Error bounds on the electric field gradient at As in triplet AsCl

AsCl has a bond of 2.17 Å, with z pointing from As to Cl. Ĥ is the Coulomb Hamiltonian of 12 electrons (38 more are frozen) in 8 orbitals: 10σ² 11σ² 12σ² 5π⁴ 6π² of Hartree–Fock (ROHF) in cc-pVTZ, and the virtual combination closest to the STO-3G space. Its rounded integrals define a finite-basis problem, not the continuum one. Energies are in mEh, with totals counted from E(ROHF) = −2693.779 Eh. The spin-averaged Fock levels are 10σ −1095 (89% on Cl), 11σ −734 (75% on As), 12σ −481, 5π −481, 6π −162 (96% on As) and 13σ 192 (69% on As). Percentages are uncertified weights of orbitals on atoms and, below, of vectors in excitations i → a of the ROHF determinant (only the largest are listed).

ψ is the lowest of 96 ³A₂ states (in C₂v), and A is the electric field gradient at As, Σq(3z² − r²)/r⁵ over all other charges q, about that nucleus (in a.u.). Operators are projected on these states. Atomic orbitals are the valence STO-3G functions, projected on the active orbitals and Löwdin-orthogonalized. Enclose ⟨A⟩ in ψ from the means E, a and standard deviations σ, Δ of Ĥ, A in trial states φ: Ritz vectors in the Hartree–Fock determinant's Krylov spaces. A sharp floor under the second level may be used. Bounds are rounded outwards. Widths are taken from the printed bounds; other table entries, intermediate steps and diagnostics use unrounded values.

As an exception, ratios quoted in the text come from the printed numbers. Bounds on sin θ and the margin after ± are rounded up, and the worst-case cos θ down.

The one-electron matrix of A has the rounded eigenvalues −7.95, −0.1, −0.03 (×2), −0.02, 0.01, 2.92 (×2), and the nuclei and frozen electrons add 0.46. Filling the unrounded ones from either end with 7 up spins and 5 down spins gives A₋ = −12.9 ≤ A ≤ A₊ = 12. Shell by shell, ROHF gives 0.462 (nuclei and frozen electrons) − 2×0.201 (10σ) − 2×0.018 (11σ) − 2×1.881 (12σ) + 4×0.053 (5π) + 2×2.843 (6π) ≈ 2.16. The determinant's Δ² = 2×3.29² (12σ → 13σ) + 2×0.935² (10σ → 13σ) + 2×0.473² (5π → 6π) + … ≈ 4.89², and its σ² = 138² is 39% 12σ² → 13σ², 20% 11σ² → 13σ² and 17% 12σ 5π → 6π 13σ. The second ³A₂ level (90% 5π → 6π), rounded down, is β = 211. A verified Cholesky factorization of Ĥ − β plus a rank-one term proves that only ψ lies below it (this step needs the whole matrix, and is not timed below).

Write ψ = φ cos θ + χ sin θ, with χ ⊥ φ. Any admixture of levels above β adds to the spread of φ's energy, so (Temple, Eckart) tan θ ≤ σ/(β − E), which for Krylov 2 is 56.88/(211 + 15.9): at worst, sin θ = 0.2432 and cos θ = 0.9699. If B ⪰ 0 has mean b in φ, Cauchy–Schwarz gives ⟨B⟩ ≥ ⟨ψ|B|φ⟩²/b ≥ (b cos θ − Δ sin θ)²/b for a positive bracket (Weinhold). Here a = 2.06 and Δ = 4.668. For B = A + 12.9 the bracket is 14.96×0.9699 − 4.668×0.2432 = 13.37, so ⟨A⟩ ≥ −12.9 + 13.37²/14.96 ≈ −1.0. For B = 12 − A the bracket is 9.94×0.9699 − 4.668×0.2432 = 8.51, so ⟨A⟩ ≤ 12 − 8.51²/9.94 ≈ 4.8. Without Δ, the bound a ± (A₊ − A₋) sin θ = 2.06 ± 6.06 is 2.1 times as wide.

The same steps for each trial state, with the milliseconds taken to find it, give:
φ | dimension | ms | E | σ | a | Δ | sin θ ≤ | lower | upper
ROHF | 1 | <0.1 | 0.0 | 138 | 2.16 | 4.89 | 0.549 | −6.4 | 8.9
Krylov 2 | 2 | 0.1 | −15.9 | 56.9 | 2.06 | 4.67 | 0.244 | −1.0 | 4.8
Krylov 4 | 4 | 0.2 | −18.6 | 17.5 | 1.98 | 4.63 | 0.0763 | 1.2 | 2.8
Krylov 6 | 6 | 0.3 | −18.9 | 8.52 | 1.97 | 4.66 | 0.0371 | 1.60 | 2.33
Krylov 8 | 8 | 0.3 | −18.9 | 2.81 | 1.99 | 4.67 | 0.0123 | 1.87 | 2.11
Krylov 12 | 12 | 0.4 | −19.0 | 0.320 | 2.019 | 4.67 | 0.00140 | 2.006 | 2.033
Krylov 16 | 16 | 0.5 | −19.0 | 0.0233 | 2.0190 | 4.67 | 0.000102 | 2.0180 | 2.0200

The ROHF value, 2.15932, is first excluded by Krylov 8, and Krylov 16 proves that correlation in this space lowers ⟨A⟩ by 0.1393 to 0.1414 a.u. ⟨A⟩ is positive, as Krylov 4 is the first to prove. The width at Krylov 16 is 1.4% of 0.140, the distance from ROHF's 2.159 to the uncertified true 2.019.

Diagonalization (uncertified) gives E₀ = −18.96 and ⟨A⟩ = 2.01890, and locates the slack. For some of the trial states, the table compares the bound on sin θ that an exact E₀ would allow with the true value, and then shows what the error χ is made of and how much it changes ⟨A⟩:
φ | E − E₀ | Eckart's √((E − E₀)/(β − E₀)) | true sin θ | χ | unsigned cosine of χ and (A − a)φ | linear term, sin 2θ ⟨χ, Aφ⟩ | ⟨A⟩ − a
Krylov 2 | 3.0 | 0.12 | 0.071 | 59% singles | 0.070 | −0.046 | −0.044
Krylov 4 | 0.35 | 0.040 | 0.031 | 87% singles | 0.11 | 0.032 | 0.034
Krylov 6 | 0.080 | 0.019 | 0.015 | 86% singles | 0.37 | 0.050 | 0.051
Krylov 8 | 0.0089 | 0.0063 | 0.0047 | 87% singles | 0.72 | 0.032 | 0.032
Krylov 12 | 0.00011 | 0.00068 | 0.00045 | 82% singles | 0.082 | −0.00034 | −0.00035

At Krylov 4, the bound on sin θ is 2.5 times the truth: it allows for an error only 230 above E₀, while the root-mean-square excitation is 565.

With Krylov 16's sin θ ≤ 0.000102, other observables are bounded too:
observable | range | ROHF | a | Δ | lower | upper
quadrupole moment Θ_zz, ½Σq(3z² − r²) over all charges q, about the centre of nuclear charge (in ea₀²) | [−11.8, 27.9] | 0.0907 | 0.5087 | 6.59 | 0.5073 | 0.5101
spin population of Cl, n↑ − n↓ on that atom for the largest S_z | [−1, 3] | 0.0858 | 0.07508 | 0.584 | 0.07495 | 0.07520

Varying As–Cl, with new orbitals, Krylov 16 gives:
As–Cl | β − E | σ | sin θ ≤ | range | a | Δ | lower | upper
1.90 Å | 280 | 0.00274 | 9.78×10⁻⁶ | [−14.9, 11.8] | 0.43880 | 5.68 | 0.43868 | 0.43891
2.17 Å | 230 | 0.0233 | 0.000102 | [−12.9, 12] | 2.0190 | 4.67 | 2.0180 | 2.0200
2.50 Å | 183 | 0.0782 | 0.000428 | [−11.2, 12.3] | 3.0531 | 3.87 | 3.0497 | 3.0564
2.90 Å | 132 | 0.203 | 0.00155 | [−10.3, 12.7] | 3.402 | 3.50 | 3.391 | 3.413
3.50 Å | 80 | 0.426 | 0.00536 | [−9.9, 13] | 2.679 | 3.32 | 2.643 | 2.716

So ⟨A⟩ is higher at 2.90 Å than at any other value shown.